Casimir bounds for spins 1 and 5/2 on a polyhedron of 7 triangles, 3 quadrilaterals and 1 nonagon

Sites 1, 2, 4, 5, 11, 12 have spin s = 5/2; sites 3, 6…10 have spin s = 1. H = Σ J Sᵢ·Sⱼ over 21 bonds:
J = 4 on 1–8, 2–3, 4–7, 5–6, 9–12, 10–11
J = 2 on 3–8, 6–7, 7–8, 7–9, 8–9, 9–10
J = 1 on 1–2, 1–10, 2–8, 3–4, 4–5, 5–7, 6–12, 9–11, 11–12
Bound E₀, the lowest of its 3.4×10⁷ energies, by splitting H into solvable pieces.

Bounds are rounded outwards (lower ones down, upper ones up). Gaps, the slack and its shares come from the printed numbers.

If H is a sum of pieces, E₀ is at least the sum of their lowest eigenvalues. S(A) sums the spins on the sites A, so S(A)² = Σ s(s+1) + 2Σ Sᵢ·Sⱼ. Two such spins of sizes a and b, coupled to c (written a ⊗ b → c), have S(A)·S(B) = [c(c+1) − a(a+1) − b(b+1)]/2. Images are under the 3 symmetries generated by (1 4 12)(2 5 11)(3 6 10)(7 9 8).

Minimizing each bond, E₀ ≥ −3×(5/2)×(5/2 + 1) − 6×4×1×(5/2 + 1) − 6×1×(5/2 + 1) − 6×2×1×(1 + 1) = −155.25. That would need S₇·S(4,5,6,8,9) = −2×3.5 − 3×2 = −13, below its minimum −9.

A star is a site with some of its neighbours. A linear program shares the couplings among stars:
  S₂·S(1,3,8) ≥ −(5/2)×(9/2 + 1) = −13.75; likewise S₅·S(4,6,7) and S₁₁·S(9,10,12)
  S₃·S(2,4) ≥ −1×(5 + 1) = −6; likewise S₆·S(5,12) and S₁₀·S(1,11)
  2 S₃·S(2,8) ≥ −2×1×(7/2 + 1) = −9; likewise S₆·S(5,7) and S₁₀·S(9,11)
  2 S₇·S(4,8) ≥ −2×1×(7/2 + 1) = −9; likewise S₈·S(1,9) and S₉·S(7,12)
  2 S₁·S₈ ≥ −2×1×(5/2 + 1) = −7; likewise S₄·S₇ and S₉·S₁₂
Pairs in several pieces get their full J: 2×2 = 4 on 1–8; 2 + 2×1 = 4 on 2–3 (and pairs equivalent by symmetry). So E₀ ≥ −3×13.75 − 3×6 − 3×9 − 3×9 − 3×7 = −134.25. No weights do better: ⟨Sᵢ·Sⱼ⟩ = −7.75 on 1–2, 4–5, 11–12; −3.5 on 1–8, 2–3, 4–7, 5–6, 9–12, 10–11; −2.5 on 1–10, 2–8, 3–4, 5–7, 6–12, 9–11; −1 on 3–8, 6–7, 7–8, 7–9, 8–9, 9–10 obeys all such inequalities at this energy. But it makes S(1,2,8)² = 19.5 + 2×(−7.75 − 3.5 − 2.5) = −8, below its minimum 0.

Adding triangles:
  2 S₇·S(4,6,8) ≥ −2×1×(9/2 + 1) = −11; likewise S₈·S(1,3,9) and S₉·S(7,10,12)
  0.5 S(1,2,8)² ≥ 0; likewise S(4,5,7)² and S(9,11,12)²
  S₃·S(2,4) ≥ −1×(5 + 1) = −6; likewise S₆·S(5,12) and S₁₀·S(1,11)
  S₁·S₈ ≥ −1×(5/2 + 1) = −3.5; likewise S₄·S₇ and S₉·S₁₂
  3 S₂·S₃ ≥ −3×1×(5/2 + 1) = −10.5; likewise S₅·S₆ and S₁₀·S₁₁
Pairs in several pieces get their full J: 2 + 2×1 = 4 on 1–8; 3 + 1 = 4 on 2–3 (and pairs equivalent by symmetry). Subtract the squares' s(s+1) terms, 1.5×2 + 3×8.75 = 29.25. So E₀ ≥ −3×11 − 3×6 − 3×3.5 − 3×10.5 − 29.25 = −122.25. Bicliques such as S(1,3)·S(2,8) gain nothing.

S(A)², S(B)² and S(A)·S(B) commute, so mixed pieces are solvable too, bonded or not:
  −0.2 S₁·S(7,9,10,11) + 0.1 S(7,9,10,11)² is least at 5/2 ⊗ 5/2 → 5: −0.2×6.25 + 0.1×8.75 = −0.375 [3 images]
  −0.2 S₇·S(9,10,11,12) + 0.3 S(9,10,11,12)² is least at 1 ⊗ 0 → 1: −0.2×0 + 0.3×0 = 0 [3 images]
  1.2 S₃·S(2,4,8) + 0.1 S(2,4,8)² is least at 1 ⊗ 6 → 5: 1.2×(−7) + 0.1×42 = −4.2 [3 images]
  0.9 S₇·S(4,8,9) + 0.1 S(4,8,9)² is least at 1 ⊗ 9/2 → 7/2: 0.9×(−5.5) + 0.1×24.75 = −2.475 [3 images]
  0.4 S₁·S(2,8) ≥ −0.4×(5/2)×(7/2 + 1) = −4.5; likewise S₄·S(5,7) and S₁₂·S(9,11)
  −0.6 S₁·S₃ ≥ −0.6×(5/2)×1 = −1.5; likewise S₄·S₆ and S₁₀·S₁₂
  2.1 S₁·S₈ ≥ −2.1×1×(5/2 + 1) = −7.35; likewise S₄·S₇ and S₉·S₁₂
  2 S₂·S₃ ≥ −2×1×(5/2 + 1) = −7; likewise S₅·S₆ and S₁₀·S₁₁
Pairs in several pieces get their full J: 0.6 + 0.4 = 1 on 1–2; 0.6 − 0.6 = 0 on 1–3; 0.2 − 0.2 = 0 on 1–7, 1–11, 2–9, 3–9; 2.1 + 0.9 + 0.6 + 0.4 = 4 on 1–8; 2×0.2 − 2×0.2 = 0 on 1–9; 1.2 − 0.2 = 1 on 1–10; 2 + 1.2 + 0.6 + 0.2 = 4 on 2–3; 0.6 + 2×0.2 = 1 on 2–8; 1.2 + 0.6 + 0.2 = 2 on 3–8; 2×0.9 + 2×0.2 − 0.2 = 2 on 7–8 (and pairs equivalent by symmetry). Subtract the squares' s(s+1) terms, 3×8.75 + 3.6×2 = 33.45. So E₀ ≥ −3×0.375 − 3×4.2 − 3×2.475 − 3×4.5 − 3×1.5 − 3×7.35 − 3×7 − 33.45 = −115.65.

Any state's mean energy bounds E₀ from above. A collinear state with 2, 4, 6, 8, 9, 11 down frustrates 1–10, 2–8, 5–7, 8–9, 9–11 and gives −6×10 − 3×6.25 − 2×2.5 − 5×2 + 2 + 4×2.5 = −81.75. In a coupled state Sᵢ acts as gᵢS(A) (projection theorem), with g = 1 at first. Joining A to B adds the energy K times the product S(A)·S(B), where K = Σ J gᵢgⱼ over the bonds between them:
  S₄ with S₇, 5/2 ⊗ 1 → 3/2: product (3.75 − 8.75 − 2)/2 = −3.5, K = 4, energy −14; g scales by (8.75 − 3.5)/3.75 = 7/5 and −2/5.
  S₁ with S₈, 5/2 ⊗ 1 → 3/2: product (3.75 − 8.75 − 2)/2 = −3.5, K = 4, energy −14; g scales by (8.75 − 3.5)/3.75 = 7/5 and −2/5.
  S₉ with S₁₂, 1 ⊗ 5/2 → 3/2: product (3.75 − 2 − 8.75)/2 = −3.5, K = 4, energy −14; g scales by (2 − 3.5)/3.75 = −2/5 and 7/5.
  S(1,8) with S₃, 3/2 ⊗ 1 → 5/2: product (8.75 − 3.75 − 2)/2 = 1.5, K = 2×(−2/5) = −0.8, energy −1.2; g scales by (3.75 + 1.5)/8.75 = 3/5 and 2/5.
  S(9,12) with S₁₀, 3/2 ⊗ 1 → 5/2: product (8.75 − 3.75 − 2)/2 = 1.5, K = 2×(−2/5) = −0.8, energy −1.2; g scales by (3.75 + 1.5)/8.75 = 3/5 and 2/5.
  S(4,7) with S₆, 3/2 ⊗ 1 → 5/2: product (8.75 − 3.75 − 2)/2 = 1.5, K = 2×(−2/5) = −0.8, energy −1.2; g scales by (3.75 + 1.5)/8.75 = 3/5 and 2/5.
  S(1,3,8) with S₂, 5/2 ⊗ 5/2 → 0: product (0 − 8.75 − 8.75)/2 = −8.75, K = 1×(21/25) + 4×(2/5) + 1×(−6/25) = 2.2, energy −19.25.
  S(4,6,7) with S₅, 5/2 ⊗ 5/2 → 0: product (0 − 8.75 − 8.75)/2 = −8.75, K = 1×(21/25) + 4×(2/5) + 1×(−6/25) = 2.2, energy −19.25.
  S(9,10,12) with S₁₁, 5/2 ⊗ 5/2 → 0: product (0 − 8.75 − 8.75)/2 = −8.75, K = 1×(−6/25) + 4×(2/5) + 1×(21/25) = 2.2, energy −19.25.
So E₀ ≤ −3×14 − 3×1.2 − 3×19.25 = −103.35, with S = 0.

method | certified E₀ | relative gap to −108.37
21 bonds | ≥ −155.25 | 43%
+ 114 stars | ≥ −134.25 | 24%
+ 7 triangles | ≥ −122.25 | 13%
+ 6 bicliques | ≥ −122.25 | 13%
24 pieces as above | ≥ −115.65 | 6.7%
best mixed pieces found on pairs, ≤ 6 connected sites, stars or bicliques (0.4 s) | ≥ −114.66 | 5.8%
SDP, ⟨O†O⟩ ≥ 0 for O linear in the spins (22 moments, <0.1 s) | ≥ −140.35 | 30%
SDP, O quadratic (759 moments, 1 s) | ≥ −109.00 | 0.58%
collinear | ≤ −81.75 | 25%
coupled | ≤ −103.35 | 4.6%
matrix-product state (80 multiplets kept, S = 0, 1 s) | ≤ −108.37 | 0

Uncertified ⟨Sᵢ·Sⱼ⟩, averaged over images, in the matrix-product state (coupled state in brackets): −7.37 (−7.35) on 1–2, −3.39 (−3.50) on 1–8, −1.39 (0.00) on 1–10, −3.39 (−3.50) on 2–3, 2.30 (2.10) on 2–8, −0.86 (−0.60) on 3–8, −0.42 (0.00) on 7–8. The last split's slack, −108.37 + 115.65 = 7.28, divides among its pieces by how far their means in that state (from unrounded correlations) exceed their minima:
piece | mean | minimum | share with images
1.2 S₃·S(2,4,8) + 0.1 S(2,4,8)² | −3.56 | −4.2 | 26%
−0.2 S₁·S(7,9,10,11) + 0.1 S(7,9,10,11)² | 0.20 | −0.375 | 24%
2.1 S₁·S₈ | −7.11 | −7.35 | 10%
0.9 S₇·S(4,8,9) + 0.1 S(4,8,9)² | −2.24 | −2.475 | 10%
2 S₂·S₃ | −6.78 | −7 | 9%
0.4 S₁·S(2,8) | −4.30 | −4.5 | 8%
−0.2 S₇·S(9,10,11,12) + 0.3 S(9,10,11,12)² | 0.18 | 0 | 7%
−0.6 S₁·S₃ | −1.37 | −1.5 | 5%
Rounding makes the shares total 99%.